Casimir bounds for Mn₉Ni₆ as a polyhedron of 1 triangle, 6 quadrilaterals, 3 pentagons and 1 hexagon

Sites 1, 2, 5, 8, 12, 15 are Ni²⁺ (s = 1); sites 3, 4, 6, 7, 9, 10, 11, 13, 14 are Mn²⁺ (s = 5/2). H = Σ J Sᵢ·Sⱼ over 24 bonds (model values, cm⁻¹):
J = 12 on 1–4, 1–14, 2–3, 2–10, 4–5, 5–6, 6–15, 7–8, 8–9, 11–12, 12–13, 14–15
J = 10 on 1–2, 5–8, 12–15
J = 4 on 3–4, 3–9, 6–7, 7–11, 10–13, 13–14
J = 3 on 9–10, 9–11, 10–11
Bound E₀, the lowest of its 7.3×10⁹ energies, by splitting H into solvable pieces.

Bounds, including those in the coupled state's steps, are rounded outwards (lower ones down, upper ones up). Gaps, the slack and its shares come from the printed numbers.

If H is a sum of pieces, E₀ is at least the sum of their lowest eigenvalues. S(A) sums the spins on the sites A, so S(A)² = Σ s(s+1) + 2Σ Sᵢ·Sⱼ. Two such spins of sizes a and b, coupled to c (written a ⊗ b → c), have S(A)·S(B) = [c(c+1) − a(a+1) − b(b+1)]/2. Images are under the 3 symmetries generated by (1 5 15)(2 8 12)(3 7 13)(4 6 14)(9 11 10).

Minimizing each bond, E₀ ≥ −3×10×1×(1 + 1) − 12×12×1×(5/2 + 1) − 6×4×(5/2)×(5/2 + 1) − 3×3×(5/2)×(5/2 + 1) = −852.75. That would need S₉·S(3,8,10,11) = −3×8.75 − 3.5 = −29.75, below its minimum −23.75.

A star is a site with some of its neighbours. A linear program shares the couplings among stars:
  1.5 S₉·S(3,8,10,11) ≥ −1.5×(5/2)×(17/2 + 1) = −35.625; likewise S₁₀·S(2,9,11,13) and S₁₁·S(7,9,10,12)
  10 S₁·S(2,4,14) ≥ −10×1×(6 + 1) = −70; likewise S₅·S(4,6,8) and S₁₅·S(6,12,14)
  1.5 S₃·S(2,4,9) ≥ −1.5×(5/2)×(6 + 1) = −26.25; likewise S₇·S(6,8,11) and S₁₃·S(10,12,14)
  1.5 S₄·S(1,3,5) ≥ −1.5×(5/2)×(9/2 + 1) = −20.625; likewise S₆·S(5,7,15) and S₁₄·S(1,13,15)
  0.5 S₁·S(4,14) ≥ −0.5×1×(5 + 1) = −3; likewise S₅·S(4,6) and S₁₅·S(6,14)
  10.5 S₂·S(3,10) ≥ −10.5×1×(5 + 1) = −63; likewise S₈·S(7,9) and S₁₂·S(11,13)
  S₃·S(4,9) ≥ −(5/2)×(5 + 1) = −15; likewise S₇·S(6,11) and S₁₃·S(10,14)
Pairs in several pieces get their full J: 10 + 1.5 + 0.5 = 12 on 1–4, 1–14; 10.5 + 1.5 = 12 on 2–3, 2–10; 2×1.5 + 1 = 4 on 3–4, 3–9; 2×1.5 = 3 on 9–10 (and pairs equivalent by symmetry). So E₀ ≥ −3×35.625 − 3×70 − 3×26.25 − 3×20.625 − 3×3 − 3×63 − 3×15 = −700.5. No weights do better: ⟨Sᵢ·Sⱼ⟩ = −1 on 1–2, 5–8, 12–15; −3.5 on 1–4, 2–10, 5–6, 8–9, 11–12, 14–15; −2.5 on 1–14, 2–3, 4–5, 6–15, 7–8, 12–13; −7.75 on 3–4, 6–7, 13–14; −7.25 on 3–9, 7–11, 10–13; −6.5 on 9–10, 9–11, 10–11 obeys all such inequalities at this energy. But it makes S(9,10,11)² = 26.25 + 2×(−3×6.5) = −12.75, below its minimum 0.75.

Adding triangles:
  10 S₁·S(2,4,14) ≥ −10×1×(6 + 1) = −70; likewise S₅·S(4,6,8) and S₁₅·S(6,12,14)
  2 S₁·S(4,14) ≥ −2×1×(5 + 1) = −12; likewise S₅·S(4,6) and S₁₅·S(6,14)
  12 S₂·S(3,10) ≥ −12×1×(5 + 1) = −72; likewise S₈·S(7,9) and S₁₂·S(11,13)
  4 S₃·S(4,9) ≥ −4×(5/2)×(5 + 1) = −60; likewise S₇·S(6,11) and S₁₃·S(10,14)
  1.5 S(9,10,11)² ≥ 1.5×(1/2)×(3/2) = 1.125
Pairs in several pieces get their full J: 10 + 2 = 12 on 1–4, 1–14 (and pairs equivalent by symmetry). Subtract the squares' s(s+1) terms, 4.5×8.75 = 39.375. So E₀ ≥ −3×70 − 3×12 − 3×72 − 3×60 + 1.125 − 39.375 = −680.25. Bicliques such as S(1,3)·S(2,4) gain nothing.

Any state's mean energy bounds E₀ from above. A collinear state with 2, 4, 6, 7, 9, 12, 14 down frustrates 5–8, 6–7, 10–11, 10–13 and gives −12×30 − 4×25 − 2×18.75 − 2×10 + 10 + 18.75 + 2×25 = −438.75. In a coupled state Sᵢ acts as gᵢS(A) (projection theorem), with g = 1 at first. Joining A to B adds the energy K times the product S(A)·S(B), where K = Σ J gᵢgⱼ over the bonds between them:
  Align S(3,10) to 5: g = 1/2.
  Align S(4,14) to 5: g = 1/2.
  Align S(5,15) to 2: g = 1/2.
  Align S(7,9) to 5: g = 1/2.
  S₂ with S(3,10), 1 ⊗ 5 → 4: product (20 − 2 − 30)/2 = −6, K = 2×12×(1/2) = 12, energy −72; g scales by (2 − 6)/20 = −1/5 and 6/5.
  S(2,3,10) with S₁₂, 4 ⊗ 1 → 5: product (30 − 20 − 2)/2 = 4, K = 0, energy 0; g scales by (20 + 4)/30 = 4/5 and 1/5.
  S(2,3,10,12) with S₁₃, 5 ⊗ 5/2 → 5/2: product (8.75 − 30 − 8.75)/2 = −15, K = 4×(12/25) + 12×(1/5) = 4.32, energy −64.8; g scales by (30 − 15)/8.75 = 12/7 and −5/7.
  S₁ with S(4,14), 1 ⊗ 5 → 4: product (20 − 2 − 30)/2 = −6, K = 2×12×(1/2) = 12, energy −72; g scales by (2 − 6)/20 = −1/5 and 6/5.
  S(2,3,10,12,13) with S₁₁, 5/2 ⊗ 5/2 → 2: product (6 − 8.75 − 8.75)/2 = −5.75, K = 3×(144/175) + 12×(12/35) = 1152/175, energy −6624/175; g scales by 1/2 and 1/2.
  S(1,4,14) with S₆, 4 ⊗ 5/2 → 13/2: product (48.75 − 20 − 8.75)/2 = 10, K = 0, energy 0; g scales by (20 + 10)/48.75 = 8/13 and 5/13.
  S(1,4,6,14) with S(5,15), 13/2 ⊗ 2 → 9/2: product (24.75 − 48.75 − 6)/2 = −15, K = 2×12×(24/65)×(1/2) + 2×12×(5/13)×(1/2) = 588/65, energy −1764/13; g scales by (48.75 − 15)/24.75 = 15/11 and −4/11.
  S(7,9) with S₈, 5 ⊗ 1 → 4: product (20 − 30 − 2)/2 = −6, K = 2×12×(1/2) = 12, energy −72; g scales by (30 − 6)/20 = 6/5 and −1/5.
  S(1,4,5,6,14,15) with S(2,3,10,11,12,13), 9/2 ⊗ 2 → 13/2: product (48.75 − 24.75 − 6)/2 = 9, K = 10×(−24/143)×(−24/175) + 4×(72/175)×(72/143) + 4×(−5/14)×(72/143) + 10×(−2/11)×(6/35) = 696/25025, energy < 0.251; g scales by (24.75 + 9)/48.75 = 9/13 and 4/13.
  S(1…6,10…15) with S(7,8,9), 13/2 ⊗ 4 → 5/2: product (8.75 − 48.75 − 20)/2 = −30, K = 4×(288/2275)×(3/5) + 10×(−1/5)×(−18/143) + 4×(675/1859)×(3/5) + 3×(288/2275)×(3/5) + 4×(2/13)×(3/5) + 3×(2/13)×(3/5) > 2.30103, energy < −69.030.
So E₀ ≤ −3×72 − 64.8 − 6624/175 − 1764/13 + 0.251 − 69.030 < −523.12, with S = 5/2.

method | certified E₀ | relative gap to −581.62
24 bonds | ≥ −852.75 | 47%
+ 81 stars | ≥ −700.50 | 20%
+ 1 triangle | ≥ −680.25 | 17%
+ 6 bicliques | ≥ −680.25 | 17%
+ mixtures of S(A)², S(B)², S(A)·S(B) on pairs, ≤ 6 connected sites, stars or bicliques (0.9 s) | ≥ −638.60 | 9.8%
SDP, ⟨O†O⟩ ≥ 0 for O linear in the spins (35 moments, <0.1 s) | ≥ −797.79 | 37%
SDP, O quadratic (1890 moments, 7 s) | ≥ −593.94 | 2.1%
collinear | ≤ −438.75 | 25%
coupled | ≤ −523.12 | 10%
matrix-product state (80 multiplets kept, S = 3/2, 11 s) | ≤ −581.62 | 0

Uncertified ⟨Sᵢ·Sⱼ⟩, averaged over images, in the matrix-product state (coupled state in brackets): −0.56 (−0.28) on 1–2, −2.90 (−2.88) on 1–4, −2.62 (−2.88) on 1–14, −2.83 (−3.00) on 2–3, −2.62 (−2.66) on 2–10, −5.72 (−2.10) on 3–4, −5.81 (−4.08) on 3–9, −3.49 (−3.26) on 9–10. The last split's slack, −581.62 + 680.25 = 98.63, divides among its pieces by how far their means in that state (from unrounded correlations) exceed their minima:
piece | mean | minimum | share with images
4 S₃·S(4,9) | −46.1 | −60 | 42%
10 S₁·S(2,4,14) | −60.9 | −70 | 28%
12 S₂·S(3,10) | −65.4 | −72 | 20%
1.5 S(9,10,11)² | 8.0 | 1.125 | 7%
2 S₁·S(4,14) | −11.05 | −12 | 3%